Freezing one spin at a time: a lower bound for a C₁₂H₁₂ hydrocarbon with one pentagon in the Hubbard model

The molecule is C₁₂H₁₂, with the SMILES C=CC=C1C=CC=C1C(=C)C=C. Its 12 carbons, numbered in that order, have one π orbital each, and the 12 bonds are 1–2–…–10, 11–12, 4–8 and 9–11. The Hamiltonian is H = −t Σ hᵢⱼ + U Σ nᵢ↑nᵢ↓, where hᵢⱼ = Σσ (c†ᵢσ cⱼσ + h.c.) hops along a bond. Here t = 1 and U = 1, so energies are in units of t.

We bound E₀, the lowest energy of this finite lattice model with 12 π electrons, from below using only 12×12 matrices.

Bounds are rounded outwards (lower ones down, upper ones up), unless marked “about”. Gaps and percentages come from the printed numbers.

The Hückel levels are −2.327, −1.711, −1.448, −0.818, −0.762, −0.408, 0.151, 0.636, 1.216, 1.472, 1.800 and 2.198, so 12 free electrons close a shell below a gap of 0.559. Minimizing the one-body part and the interaction separately gives about −14.95. From above, the best determinant found gives −11.916 and a Lanczos vector of spin 0 over 853,776 determinants gives E₀ ≤ −12.157, a correlation energy of 0.241.

Every multiplet has a state with six electrons of each spin. Write H = H↑ + H↓, where H↑ has the up spins' one-body terms and half of the interaction. The down electrons don't move in H↑ (a Falicov–Kimball model), so its minimum is found by freezing them on six atoms, raising those by 0.5, and filling the lowest six levels. H↓ has the same minimum. There are 924 patterns, and all were bounded in interval arithmetic in 0.06 s. These are the lowest eight and the highest two. A bond is cut if just one of its ends holds a frozen electron.

frozen on | equivalent patterns | bonds cut | moving electrons there | energy ≥
{1, 3, 5, 7, 9, 12} | 1 | 11 | 2.21 | −6.2170
{1, 3, 6, 8, 10, 11} | 1 | 11 | 2.24 | −6.2037
{1, 3, 6, 8, 9, 12} | 1 | 10 | 2.27 | −6.2011
{1, 3, 5, 8, 9, 12} | 1 | 10 | 2.28 | −6.1967
{1, 3, 5, 7, 9, 11} | 1 | 10 | 2.28 | −6.1963
{1, 3, 4, 7, 9, 12} | 1 | 10 | 2.30 | −6.1926
{1, 3, 6, 7, 9, 12} | 1 | 9 | 2.31 | −6.1914
{1, 2, 3, 5, 9, 12} | 1 | 7 | 2.35 | −6.1912
{5, 6, 7, 8, 11, 12} | 1 | 4 | 2.97 | −5.9328
{5, 6, 7, 8, 9, 10} | 1 | 3 | 3.03 | −5.9131

With {1, 3, 5, 7, 9, 12} frozen, the filled levels are −2.141, −1.470, −1.217, −0.659, −0.506 and −0.224, and the next is 0.584. No pattern cuts more than its 11 bonds. Before rounding, the filled levels add up to the table's first energy, so E₀ ≥ 2×(−6.2170) = −12.4340. That closes 90% of the distance from −14.95 to the upper bound and leaves 115% of the correlation energy.

Nothing yet makes the frozen and the moving electrons share one density, as the two spins do at Sᶻ = 0 in any multiplet. Adding Σ wᵢ(nᵢ↑ − nᵢ↓) to H↑ and subtracting it from H↓ leaves H unchanged, and keeps the halves mirror images. A moving electron now pays wᵢ and a frozen one −wᵢ. The table gives densities per spin and atom for the pattern above, each rounded on its own, and tuned values of w, with w₁ = 0.

atom | frozen | moving | trial state | w
1 | 1 | 0.28 | 0.43 | 0
2 | 0 | 0.60 | 0.49 | 0.04
3 | 1 | 0.30 | 0.41 | 0
4 | 0 | 0.61 | 0.51 | 0.06
5 | 1 | 0.43 | 0.55 | 0.13
6 | 0 | 0.64 | 0.53 | 0.1
7 | 1 | 0.44 | 0.54 | 0.11
8 | 0 | 0.63 | 0.54 | 0.11
9 | 1 | 0.40 | 0.50 | 0.05
10 | 0 | 0.70 | 0.51 | 0.07
11 | 0 | 0.61 | 0.50 | 0.04
12 | 1 | 0.35 | 0.50 | 0.04

lowest patterns now | bonds cut | filled levels' sum ≥ | Σw over the pattern | energy ≥
{2, 4, 5, 7, 9, 12} | 11 | −5.7145 | 0.43 | −6.1445
{2, 4, 6, 8, 10, 11} | 11 | −5.7241 | 0.42 | −6.1441
{4, 5, 6, 7, 9, 12} | 7 | −5.6531 | 0.49 | −6.1431
{1, 3, 5, 7, 9, 12} | 11 | −5.8116 | 0.33 | −6.1416
{4, 5, 6, 8, 10, 11} | 7 | −5.6308 | 0.51 | −6.1408
{2, 5, 6, 8, 10, 11} | 10 | −5.6497 | 0.49 | −6.1397

So E₀ ≥ 2×(−6.1445) = −12.2890, and the gap shrinks by 52%, to 55% of the correlation energy. For other U and electron numbers N the same steps give:

U | N | a lowest pattern at w = 0 | bonds cut | E₀ ≥ | with tuned w | E₀ ≤ (determinant)
−4 | 12 | {2, 4, 6, 8, 10, 11} | 11 | −31.737 | −31.650 | −29.297
0.5 | 12 | {1, 3, 5, 7, 9, 12} | 11 | −13.611 | −13.532 | −13.429
2 | 12 | {1, 3, 5, 7, 9, 12} | 11 | −10.479 | −10.333 | −8.960
4 | 12 | {1, 3, 5, 7, 9, 12} | 11 | −7.737 | −7.654 | −5.256
8 | 12 | {1, 3, 5, 7, 9, 12} | 11 | −4.837 | −4.823 | −2.721
16 | 12 | {1, 3, 5, 7, 9, 12} | 11 | −2.648 | −2.647 | −1.371
1 | 10 | {1, 3, 9, 10, 12} | 6 | −12.674 | −12.305 | −11.972
1 | 14 | {2, 4, 6, 8, 9, 11, 12} | 8 | −11.071 | −10.778 | −10.513